Bounds on ground-state correlations in the Hubbard model on a branched chain with four sites per cell at n = 1

Spin-½ electrons move on an infinite one-dimensional lattice with sites A, B, C and D in each cell. Each cell's bonds, with the far end's cell offset in brackets, are of two types:
  α: A–B, B–C
  β: B–D, B–D(1)
Coordination numbers are 1 for A and C, 4 for B, and 2 for D.

  H = −Σ_bonds t T_ij + Σ_sites (U/2) q_i²,

with T_ij = Σ_σ (c†_iσ c_jσ + h.c.) and q_i = n_i − 1. Here t = 1 and U = 10. There is n = 1 electron per site, and e is the ground-state energy per site. What can be proved about ⟨q(A0)²⟩ and ⟨T(B0,D0)⟩ and about other local means, in any ground state averaged over the translations and point symmetries of H? Sites are named by position, so B1 is site B of cell 1.

Bounds and proved ranges are rounded outwards (lower ends down, upper ends up), and a tiny safety margin can shift even round values. Percentages and ratios come from the printed numbers.

Averaging also over spin rotations and the particle–hole symmetry changes none of the means bounded here. The state's expectation values (moments) have the given density, and obey four more kinds of constraint. Minimizing and maximizing a mean over all symmetric moments that do so is a semidefinite program, whose dual certifies the range.

Positivity: ⟨O†O⟩ ≥ 0 for every O on one bond, and for all linear combinations of the following. Operators are taken from windows: those of radius 0 to 5, counted in bonds, around the site D0 hold 1, 3, 9, 11, 17 and 19 sites. The largest supplies c_i; b_i. That of radius 3 supplies S_i; {n_i, n_i²}; c_i c_i; c†_i c_j; c_i c_j; q_i c_j; S_i c_j; c†_i c_j c_j; S_i S_j. Here a pair i, j is a bond; b_iσ = (2n_i,−σ − 1)c_iσ; S is the spin. Adjoints and all spin components are included. Positivity is also imposed for all O on the sites A0 B0 C0 D0. These involve 833 moments and give e ≥ −0.24704.

Energy: a ground state lies below every trial state. Uncorrelated sites, filled at random so as to minimize just the on-site terms, have energy 0. A Hartree–Fock state (local spins up to 0.49, a net spin of 0.25 per site) gives e ≤ −0.19649. Matrix-product states of bond dimension 16 and 40 give e ≤ −0.23719 and −0.23720, the last with Sᶻ = 1 per cell. So the moments' energy is held below −0.23720.

Stationarity: ⟨[H, O]⟩ = 0 for every number-conserving O. A search among O of low degree gave 30 independent equations with no new moments, raising the bound to −0.24595. Of four simple examples, the three most violated without stationarity follow. We write P_ij = c†_i↑ c†_i↓ c_j↓ c_j↑ + h.c., X_ij = Σ_σ (c†_iσ c_jσ + h.c.)(n_i,−σ − ½), Y_ij = Σ_σ (c†_iσ c_jσ + h.c.)(n_i,−σ − n_j,−σ)², S_ij = ½ c†_i σ c_j + h.c. (σ being the Pauli matrices) and R_kij = c†_k↑ c†_k↓ (c_i↓ c_j↑ + c_j↓ c_i↑) + h.c.
O = Σ_σ (n_i,−σ − ½) c†_iσ c_jσ − h.c., with i = A0, j = B0, gives after merging equivalent terms
  −1 + 2⟨q(A0)²⟩ − ⟨q(A0) q(B0)⟩ + 4⟨S(A0)·S(B0)⟩ + 2⟨P(A0,B0)⟩ + 5⟨Y(A0,B0)⟩ + ⟨X(A0,C0)⟩ + 2⟨X(A0,D0)⟩ = 0.
From the best trial state's unrounded means these terms are about −1.00, 0.05, 0.02, −1.45, 0.04, 2.28, 0.02 and 0.04, which cancel to two decimals. Without stationarity, the moments found at the lowest and highest ⟨q(A0)²⟩ make it −0.62 and 0.63.
O = Σ_σ (n_i,−σ − ½) c†_iσ c_jσ − h.c., with i = B0, j = A0, gives after merging equivalent terms
  −1 + 2⟨q(B0)²⟩ − ⟨q(A0) q(B0)⟩ + 4⟨S(A0)·S(B0)⟩ + 2⟨P(A0,B0)⟩ + 5⟨Y(A0,B0)⟩ − 0.5⟨q(B0) T(A0,C0)⟩ + 2⟨S(B0)·S(A0,C0)⟩ + ⟨R(B0,A0,C0)⟩ − ⟨q(B0) T(A0,D0)⟩ + 4⟨S(B0)·S(A0,D0)⟩ + 2⟨R(B0,A0,D0)⟩ = 0.
From the best trial state's unrounded means these terms are about −1.00, 0.17, 0.02, −1.45, 0.04, 2.28, 0.02, −0.08, 0.04, 0.04, −0.16 and 0.08, which cancel to two decimals. Without stationarity, the moments found at the lowest and highest ⟨q(A0)²⟩ make it −0.58 and 0.49.
O = Σ_σ (n_i,−σ − ½) c†_iσ c_jσ − h.c., with i = B1, j = D1, gives after merging equivalent terms
  −1 + 2⟨q(B1)²⟩ − ⟨q(B1) q(D1)⟩ + 4⟨S(B1)·S(D1)⟩ + 2⟨P(B1,D1)⟩ + 5⟨Y(B1,D1)⟩ + ⟨X(B0,B1)⟩ − ⟨q(B1) T(A1,D1)⟩ + 4⟨S(B1)·S(A1,D1)⟩ + 2⟨R(B1,A1,D1)⟩ − 0.5⟨q(B1) T(D1,D2)⟩ + 2⟨S(B1)·S(D1,D2)⟩ + ⟨R(B1,D1,D2)⟩ = 0.
From the best trial state's unrounded means these terms are about −1.00, 0.17, 0.02, −1.20, 0.04, 2.02, 0.01, 0.04, −0.16, 0.08, 0.02, −0.08 and 0.04, which cancel to two decimals. Without stationarity, the moments found at the lowest and highest ⟨q(A0)²⟩ make it −0.09 and −0.15.

Stability: the state is a ground state of H − μN for some chemical potential μ, so ⟨O†[H − μN, O]⟩ ≥ 0. This is imposed for linear combinations of one-site operators from the window of radius 3. Particle–hole symmetry allows μ = 0, so they may add or remove particles. For Hermitian O it is the sum rule ⟨[O, [H, O]]⟩ ≥ 0:
  O = q(A0) gives ⟨T(A0,B0)⟩ ≥ 0.

The table has the proved ranges as constraints are added, and then as some are weakened again.
constraints | ⟨q(A0)²⟩ | ⟨T(B0,D0)⟩ | seconds
single bonds and energy | 0.0000 to 0.3329 | −0.026 to 1.963 | <0.1
positivity and energy | 0.0116 to 0.0405 | 0.327 to 0.628 | 5
+ stationarity | 0.0186 to 0.0283 | 0.381 to 0.557 | 5
+ stability | 0.0186 to 0.0283 | 0.381 to 0.557 | 5
all four, with the mean-field ceiling −0.19649 | 0.0098 to 0.0382 | 0.190 to 0.646 | 6
no energy ceiling | 0.0000 to 0.0407 | −0.001 to 0.712 | 6
no energy ceiling and no stability | 0.0000 to 1.0000 | −0.992 to 0.992 | 5
For ⟨q(A0)²⟩, stationarity narrows the range by 66%. With no ceiling it is 4.2 times as wide, and there stability cuts 96% of the range. For ⟨T(B0,D0)⟩, stationarity narrows the range by 42%. With no ceiling it is 4.1 times as wide, and there stability cuts 64% of the range.

With all constraints, the proved ranges are these, beside uncertified values.
mean | bonds apart | proved range | best trial state | mean field
⟨q(A0)²⟩ | 0 | 0.0186 to 0.0283 | 0.0241 | 0.0194
⟨q(D0)²⟩ | 0 | 0.036 to 0.061 | 0.043 | 0.038
⟨q(B0)²⟩ | 0 | 0.080 to 0.100 | 0.084 | 0.075
⟨T(B0,D0)⟩ | 1 | 0.381 to 0.557 | 0.433 | 0.384
⟨T(A0,B0)⟩ | 1 | 0.371 to 0.529 | 0.479 | 0.388
⟨S(A0)·S(B0)⟩ | 1 | −0.428 to −0.226 | −0.364 | −0.240
⟨S(B0)·S(D0)⟩ | 1 | −0.408 to −0.201 | −0.299 | −0.235
⟨S(A0)·S(C0)⟩ | 2 | −0.035 to 0.241 | 0.238 | 0.240
⟨S(D0)·S(D1)⟩ | 2 | −0.181 to 0.250 | 0.201 | 0.231
⟨S(B0)·S(B1)⟩ | 2 | −0.150 to 0.250 | 0.112 | 0.213
⟨q(A0) q(B0)⟩ | 1 | −0.0247 to −0.0166 | −0.0219 | −0.0188
⟨q(B0) q(D0)⟩ | 1 | −0.029 to −0.014 | −0.019 | −0.018
⟨q(A0) q(C0)⟩ | 2 | −0.0041 to 0.0028 | −0.0007 | −0.0002
⟨q(B0) q(B1)⟩ | 2 | −0.020 to 0.017 | −0.001 | −0.0002
⟨q(D0) q(D1)⟩ | 2 | −0.016 to 0.013 | −0.001 | −0.0002
⟨P(A0,B0)⟩ | 1 | 0.0166 to 0.0245 | 0.0219 | 0.0188

The sign of the spin correlation is antiferromagnetic for ⟨S(A0)·S(B0)⟩ and ⟨S(B0)·S(D0)⟩, and left open for ⟨S(A0)·S(C0)⟩, ⟨S(D0)·S(D1)⟩ and ⟨S(B0)·S(B1)⟩. The ranges prove, for instance, ⟨q(D0)²⟩ > ⟨q(A0)²⟩, ⟨q(B0)²⟩ > ⟨q(A0)²⟩ and ⟨q(B0)²⟩ > ⟨q(D0)²⟩. They exclude the mean-field value of ⟨q(B0)²⟩. The energy itself is known to 3.7% of the 0.23720 gained over the uncorrelated sites: −0.24595 ≤ e ≤ −0.23720.